Ground-state bootstrap of a Kerr oscillator with one- and two-photon driving

A bosonic mode a has, with no cut-off on the number of quanta,
  H = a†²a² − 6a†a + 2(a† + a) + 3(a†² + a²).
Bound its lowest eigenvalue E₀ on both sides.

Bounds, including derived ones, are rounded outwards (lower ones down, upper ones up). Widths and growth factors come from the printed numbers, and keep two significant digits.

Means are taken in a ground state, averaged over complex conjugation, so they are real. The equation of motion is
  [a, H] = 2a†a² + 6a† − 6a + 2
For y(m, n) = ⟨a†ᵐaⁿ⟩, stationarity is the recursion
  2(m − n) y(m + 1, n + 1) − 6n y(m + 1, n − 1) + (m − n)(m + n − 7) y(m, n) + 6m y(m − 1, n + 1) − 2n y(m, n − 1) + 2m y(m − 1, n) − 3n(n − 1) y(m, n − 2) + 3m(m − 1) y(m − 2, n) = 0
Some of its first cases, as ⟨[O, H]⟩ = 0, are
  O = a: 2⟨a†a²⟩ + 2 = 0
  O = a²: 4⟨a†a³⟩ − 10⟨a²⟩ + 12⟨a†a⟩ + 4⟨a⟩ + 6 = 0
  O = a†a²: 2⟨a†²a³⟩ − 6⟨a³⟩ + 8⟨a†a²⟩ − 2⟨a²⟩ + 4⟨a†a⟩ + 6⟨a⟩ = 0
  O = a³: 6⟨a†a⁴⟩ − 12⟨a³⟩ + 18⟨a†a²⟩ + 6⟨a²⟩ + 18⟨a⟩ = 0
No operator lowers the ground energy, so ⟨O†[H, O]⟩ ≥ 0:
  O = a: −2⟨a†²a²⟩ − 6⟨a²⟩ + 6⟨a†a⟩ − 2⟨a⟩ ≥ 0
  O = a†: 2⟨a†²a²⟩ + 6⟨a²⟩ − 2⟨a†a⟩ + 2⟨a⟩ − 6 ≥ 0
  O = a†a: −12⟨a²⟩ − 2⟨a⟩ ≥ 0
  O = a²: −4⟨a†³a³⟩ − 12⟨a†a³⟩ + 10⟨a†²a²⟩ − 4⟨a†a²⟩ − 6⟨a²⟩ ≥ 0
  O = a†²: 4⟨a†³a³⟩ + 12⟨a†a³⟩ + 14⟨a†²a²⟩ + 4⟨a†a²⟩ + 30⟨a²⟩ − 16⟨a†a⟩ + 8⟨a⟩ − 20 ≥ 0

For a short certificate, H equals −37.24 + v†Gv, where the positive pivots of G's Gaussian elimination show that it is a sum of squares:
  v = (a², a†a, a†², a, a†, 1), G = [0.38169, −0.1745, 0, 0.1663, 0.02788, 3.344; −0.1745, 0.554, 0.1745, −0.151817, −0.01404, −3.451; 0, 0.1745, 0.06431, −0.02788, −0.000443, −0.7067; 0.1663, −0.151817, −0.02788, 0.08715, 0.0137, 1.765; 0.02788, −0.01404, −0.000443, 0.0137, 0.00361, 0.249926; 3.344, −3.451, −0.7067, 1.765, 0.249926, 37.10777], pivots ≈ 0.38, 0.47, 9.9×10⁻⁵, 0.0026, 8.6×10⁻⁴, 0.015
So E₀ ≥ −37.24.

By themselves, squares O†O with O above degree 2 add nothing, since their leading terms can't cancel. They count in the rows that impose both ⟨O†O⟩ ≥ 0 and ⟨O†[H, O]⟩ ≥ 0. The table has the least and greatest ⟨H⟩ that the constraints allow, for all O up to a degree, from exactly checked semidefinite duals. The width between them is relative to 0.585, the best upper bound's gain over the best coherent state, whose energy is about −36.333.

constraints | free moments | lower | upper | width | seconds
squares only | 8 | −37.211 | none | — | 0.01
both, degree 2 | 7 | −37.205 | −22.105 | 26 | 0.02
both, degree 3 | 10 | −36.959 | −33.888 | 5.2 | 0.05
both, degree 4 | 13 | −36.91821 | −36.897 | 0.036 | 0.07
both, degree 5 | 16 | −36.9178108 | −36.917720 | 1.6×10⁻⁴ | 0.1
both, degree 6 | 19 | −36.917809486 | −36.917728 | 1.4×10⁻⁴ | 0.3
both, degree 7 | 22 | −36.917809486 | −36.917732 | 1.3×10⁻⁴ | 0.6
both, degree 8 | 25 | −36.917809486 | −36.917809485 | 1.7×10⁻⁹ | 1

A trial state with 70 oscillator states gives E₀ ≤ −36.917809485. With constraints left out at degree 5, each bound's distance from the opposite end of the best interval, [−36.917809486, −36.917809485], grows by the factor in brackets:

restriction | lower | upper
O above degree 2 only annihilates | −36.989 (×54000) | −36.596 (×3600)
O above degree 2 has at most one creation operator | −36.9203 (×1900) | −36.903 (×170)
⟨O†[H, O]⟩ ≥ 0 only to degree 4, stationarity kept | −36.9178165 (×5.3) | −36.91691 (×10)
⟨O†O⟩ only to degree 4 | −36.917832 (×17) | −36.91763 (×2.0)

With ⟨H⟩ at most the trial state's energy, the constraints bound other means, beside uncertified values.

mean of | certified at degree 5 | an optimum with squares only
a†a | [6.15435, 6.15437] | 6.17
a†²a² | [35.92105, 35.92109] | 35.63
a† + a | [−0.35526, −0.35525] | −0.39
a†² + a² | [−11.73408, −11.73406] | −11.68

The best coherent state, rounded to a = −0.2 + 2.4i, gives E₀ ≤ −36.280. The ratio ⟨a†²a²⟩/⟨a†a⟩² is in [0.9483, 0.9484], so the number distribution is narrower than Poisson's.